A particle in a heptomino

· A · · ·
B C D E F
· G · · ·

A to G are unit squares. Bound the lowest eigenvalue λ of the continuum −∇² in the lettered region, with ψ = 0 on its walls. How is the kinetic energy shared between the directions?

Bounds, including the ranges in percent, are rounded outwards (lower ones down, upper ones up). Gaps and those ranges come from the printed bounds.

Enlarging the region lowers λ, so the enclosing 5×3 box gives λ ≥ π²(1/25 + 1/9) ≥ 1.491. Rounding it into a disc of the same area 7 also lowers it (Faber–Krahn), so λ ≥ 2.4048²π/7 ≥ 2.595. Along a wall-to-wall chord of length ℓ, the kinetic energy is at least π²/ℓ² per unit probability. Summed over the axis-parallel chords through a point, 1/ℓ² is 1/25 + 1/9 = 34/225 in C; 1/25 + 1 = 26/25 in B, D, E and F; 1/9 + 1 = 10/9 in A and G. So λ ≥ 34π²/225 ≥ 1.491.

The inscribed 5×1 rectangle BCDEF gives λ ≤ 26π²/25 ≤ 10.27. A better trial state mixes the normalized ground states of two rectangles, each extended by zero: u₁ on BCDEF (5×1, level 10.27) and u₂ on ACG (1×3, level 10.97). Where they overlap, (∫uᵢuⱼ, ∫∇uᵢ·∇uⱼ) is (0.326, 0.488) for u₁u₂. These are rounded to the safe side, and ψ = 10u₁ + 9u₂ has ∫ψ² ≥ 239.68 and ∫|∇ψ|² ≤ 2003.41, so λ ≤ 8.359.

Hersch's method gives each shared edge its own number p, and adds p∫ψ² over that edge to the energy on one side and −p∫ψ² on the other, which changes nothing in total. Each square then separates into intervals with these Robin coefficients at their ends (∞ at walls), and λ is at least the lowest square's level. The table gives each interval's two coefficients and its ground state, with rounded constants and coordinates measured within the square, and adds up the exact levels, each rounded down.

square | x ends: ground state | y ends: ground state | level ≥
A | (∞, ∞): sin(πx) | (−2, ∞): sinh(1.92(1−y)) | 9.86 − 3.67 = 6.19
B | (∞, −2): sinh(1.92x) | (∞, ∞): sin(πy) | −3.67 + 9.86 = 6.19
C | (2, 2): cos(1.72x − 0.86) | (2, 2): cos(1.72y − 0.86) | 2.96 + 2.96 = 5.92
D | (−2, 2): exp(−2x) | (∞, ∞): sin(πy) | −4.00 + 9.86 = 5.86
E | (−2, 2): exp(−2x) | (∞, ∞): sin(πy) | −4.00 + 9.86 = 5.86
F | (−2, ∞): sinh(1.92(1−x)) | (∞, ∞): sin(πy) | −3.67 + 9.86 = 6.19
G | (∞, ∞): sin(πx) | (∞, −2): sinh(1.92y) | 9.86 − 3.67 = 6.19

Hence λ ≥ 5.86, set by D and E. Subdividing tightens this. Each row below uses the optimal p on its grid for the lower bound, and Rayleigh–Ritz with piecewise biquadratic functions for the upper one. Graded parts grow as 1:3:5:… from both ends.

parts per side | numbers p | functions | lower | upper | gap/upper | time
1 | 6 | 13 | 5.98 | 6.80 | 12% | 5 ms
2 equal | 40 | 81 | 5.98 | 6.74 | 11% | 8 ms
4 equal | 192 | 385 | 6.26 | 6.66 | 6.0% | 20 ms
8 equal | 832 | 1665 | 6.43 | 6.63 | 3.0% | 50 ms
8 graded | 832 | 1665 | 6.524 | 6.605 | 1.2% | 60 ms
16 graded | 3456 | 6913 | 6.577 | 6.602 | 0.38% | 0.2 s

The certificate's 5.86 closes 81% of the gap between Faber–Krahn's 2.595 and the upper bound 6.602.

Let T be the ground state's kinetic energy along the x axis. Multiplying that term by t is the same as dividing lengths along the axis by √t, and the new level is at most 6.602 + (t − 1)T.

t | lower | upper | hence
0.25 | 3.027 | 3.040 | T ≤ 4.77
0.64 | 5.192 | 5.222 | T ≤ 3.92
0.81 | 5.901 | 5.937 | T ≤ 3.69
1.21 | 7.162 | 7.205 | T ≥ 2.66
1.44 | 7.699 | 7.743 | T ≥ 2.49
4 | 10.378 | 10.410 | T ≥ 1.25

With 6.577 ≤ λ ≤ 6.602, T is 40% to 57% of λ along x (the best trial state has 48.1%).